Ground state of a quantum graph with one independent loop and five Dirichlet ends

The wires are AB, AC, AD, BE, CF, DG, EH, EI, GI, HK, IJ, JL, JM, BO, CO, DO, GO, HO of length 1. On each, the Hamiltonian is −d²/dx². At an end marked O, ψ = 0. At the vertices A to M, ψ is continuous and its outgoing slopes add up to zero. Bound the lowest level λ₁.

Bounds are rounded outwards (lower ones down, upper ones up), and the tabulated energies are rounded up. Gaps come from the printed bounds.

The total length is 18, and cutting CF, HK, IJ, JL or JM would isolate a part from O, so rearrangement onto an interval with one free end gives λ₁ ≥ π²/1296 ≥ 0.00761.

The torsion function w solves −w″ = 1. Its vertex values, named after the vertices, obey Σ(own − neighbour's)/ℓ = Σℓ/2, summed over a vertex's wires, of lengths ℓ:

6A − 2B − 2C − 2D = 3
−2A + 6B − 2E = 3
−2A + 6C − 2F = 3
−2A + 6D − 2G = 3
−2B + 6E − 2H − 2I = 3
−2C + 2F = 1
−2D + 6G − 2I = 3
−2E + 6H − 2K = 3
−2E − 2G + 6I − 2J = 3
−2I + 6J − 2L − 2M = 3
−2H + 2K = 1
−2J + 2L = 1
−2J + 2M = 1

So (A, B, C, D, E, F, G, H, I, J, K, L, M) = (550, 519, 437, 451, 764, 518, 560, 544, 986, 1391, 625, 1472, 1472)/162.

wire | ℓ | w, with x from the first end | maximum | ∫w | ∫w²
AB | 1 | 275/81 + 25x/81 − x²/2 | 3.443 at x = 25/81 | 3.383 | 11.45
AC | 1 | 275/81 − 16x/81 − x²/2 | 3.395 at A | 3.130 | 9.84
AD | 1 | 275/81 − x/9 − x²/2 | 3.395 at A | 3.173 | 10.10
BE | 1 | 173/54 + 163x/81 − x²/2 | 4.716 at E | 4.043 | 16.54
CF | 1 | 437/162 + x − x²/2 | 3.198 at F | 3.031 | 9.21
DG | 1 | 451/162 + 95x/81 − x²/2 | 3.457 at G | 3.204 | 10.30
EH | 1 | 382/81 − 139x/162 − x²/2 | 4.716 at E | 4.120 | 17.13
EI | 1 | 382/81 + 101x/54 − x²/2 | 6.086 at I | 5.485 | 30.24
GI | 1 | 280/81 + 169x/54 − x²/2 | 6.086 at I | 4.855 | 24.15
HK | 1 | 272/81 + x − x²/2 | 3.858 at K | 3.691 | 13.65
IJ | 1 | 493/81 + 3x − x²/2 | 8.586 at J | 7.420 | 55.57
JL | 1 | 1391/162 + x − x²/2 | 9.086 at L | 8.920 | 79.58
JM | 1 | 1391/162 + x − x²/2 | 9.086 at M | 8.920 | 79.58
BO | 1 | 173/54 − 73x/27 − x²/2 | 3.204 at B | 1.685 | 3.70
CO | 1 | 437/162 − 178x/81 − x²/2 | 2.698 at C | 1.432 | 2.66
DO | 1 | 451/162 − 185x/81 − x²/2 | 2.784 at D | 1.475 | 2.82
GO | 1 | 280/81 − 479x/162 − x²/2 | 3.457 at G | 1.812 | 4.28
HO | 1 | 272/81 − 463x/162 − x²/2 | 3.358 at H | 1.762 | 4.05

For a positive function, the least value of −w″/w is a lower bound (Barta), so λ₁ ≥ 1/max w ≥ 0.1100. As a trial state, w gives λ₁ ≤ ∫w/∫w² ≈ 71.54/384.9, at most 0.1859.

Grounding one more vertex (ψ = 0 there) gives a lowest level of at most λ₂. The new torsion function peaks at 91/11 for A, 7.879 for B, 8.789 for C, 8.140 for D, 6.101 for E, 8.948 for F, 6.755 for G, 8 for H, 3 for I, 2.873 for J, 8.585 for K, 3.443 for L and 3.443 for M. With J grounded it has A = 162/59, B = 275/118, C = 140/59, D = 120/59, E = 162/59, F = 339/118, G = 219/118, H = 140/59, I = 120/59, K = 339/118, L = 1/2, M = 1/2 and peaks at F and at K, so Barta gives λ₂ ≥ 0.348.

With more digits, the energy of w is 71.540/384.85 ≈ 0.18589, and its variance is 18/384.85 − 0.18589² ≈ 0.01222. Temple's bound is 0.18589 − 0.01222/(0.348 − 0.18589), so λ₁ ≥ 0.1105, above Barta's 0.1100. Each further step solves −v″ = w and replaces w by v. The table gives its energy and variance, and Temple's bound both with λ₂ ≥ 0.348 and with λ₂ ≥ 0.481, which an exact count of levels proves.

step | upper | variance | lower, with 0.348 | with 0.481 | smaller gap/upper | time so far
1 | 0.1859 | 0.01222 | 0.1105 | 0.1444 | 22% | <1 ms
2 | 0.1638 | 0.000927 | 0.1587 | 0.1608 | 1.8% | 4 ms
3 | 0.1612075 | 0.0001042 | 0.16064 | 0.16088 | 0.20% | 7 ms
4 | 0.160919 | 1.16×10⁻⁵ | 0.160856 | 0.160882 | 0.023% | 9 ms